Two bosons in a quartic double well, in one dimension

Two bosons (ħ = m = 1) move in the continuum on the whole line, in the potential v(x) = 0.25x⁴ − x² + 0.5x. They have the Rydberg-dressed repulsion w(r) = 1/[1 + (r/2)⁶]. E is the lowest level, and E′ the second level.

Bounds, including those on orbital energies, are rounded outwards (lower ones down, upper ones up). Tabulated gaps come from the printed numbers.

Cutting the line at ±4 with Neumann conditions can only lower E, and v ≥ 46.000 outside. With one or two particles out there, their repulsion dropped and the rest bounded as below, the energy is at least −0.737 + 46.000 = 45.263 or 2 × 46.000 = 92.000. So a lower bound for |x| < 4 holds on the whole line, up to 45.263.

Inside the cuts, orbitals 1 to 3 have energies of at least −0.737, 0.311, 1.182. Dropping w gives E ≥ −2 × 0.737 = −1.474.

A preliminary trial state gives E ≤ −0.52. Bazley's inequality w ≥ P[P(w + c)⁻¹P]⁻¹P − c holds for any projection P and shift c > 0. If P keeps the orbital products with energy under the cutoff −0.52 + c, all others stay at or above −0.52, and a finite matrix gives the bound. For the orbitals (1,1) alone, ⟨w⟩ ≈ 0.961 would become 1/1.042 − 0.05 ≈ 0.910 at c = 0.05. The cutoff −0.47 keeps one state and gives −0.563. The final trial state's main configurations in the first eight orbitals have these uncertified weights.
orbitals | energy | in that matrix's lowest state | in the final trial state
(1,1) | −2 × 0.737 = −1.474 | 1.0000 | 0.9771
(1,2) | −0.737 + 0.311 = −0.426 | left out | 0.0186
(1,3) | −0.737 + 1.182 = 0.445 | left out | 0.0021
(2,2) | 2 × 0.311 = 0.622 | left out | 0.0016
(2,3) | 0.311 + 1.182 = 1.493 | left out | 0.0004
all others | – | under 0.0005 | 0.0002

Rayleigh–Ritz with walls at ±4 gives upper bounds, and gaps are relative to w's effect, 0.946.
c | cutoff | Neumann states | lower | upper | gap | time
0.05 | −0.47 | 1 | −0.563 | −0.512 | 5.4% | 20 ms
2 | 1.48 | 4 | −0.5290 | −0.5264 | 0.27% | 20 ms
5 | 4.48 | 11 | −0.52831 | −0.52789 | 0.044% | 20 ms
15 | 14.48 | 38 | −0.5282225 | −0.5282143 | 0.00087% | 20 ms
At the fixed cutoff 4.48, c = 0.25 gives −0.530980, c = 2.5 gives −0.528647, c = 5 gives −0.528310 and c = 5.5 gives only the omitted states' 4.48 − 5.5 = −1.02. Altogether −0.5282225 ≤ E ≤ −0.5282143. Even without w, the enclosures of the orbital energies would leave a gap of 2.4×10⁻⁶.

The same method encloses the other states.
state | bound without w (inside the cuts) | main orbitals and weight | lower | upper | minus E
second level | −0.426 | (1,2), 88% | 0.0858556 | 0.0858585 | [0.6140699, 0.6140810]
third level | 0.445 | (1,3), 83% | 1.1671319 | 1.1671348 | [1.6953462, 1.6953573]

Other repulsions give:
w | E | E′ − E
0.1/[1 + (r/2)⁶] | [−1.37699, −1.37698] | [1.01237, 1.01239]
0.25/[1 + (r/2)⁶] | [−1.23342, −1.23341] | [0.95518, 0.95520]
0.5/[1 + (r/2)⁶] | [−0.99547, −0.99546] | [0.84986, 0.84989]
1.5/[1 + (r/2)⁶] | [−0.09240, −0.09239] | [0.39659, 0.39661]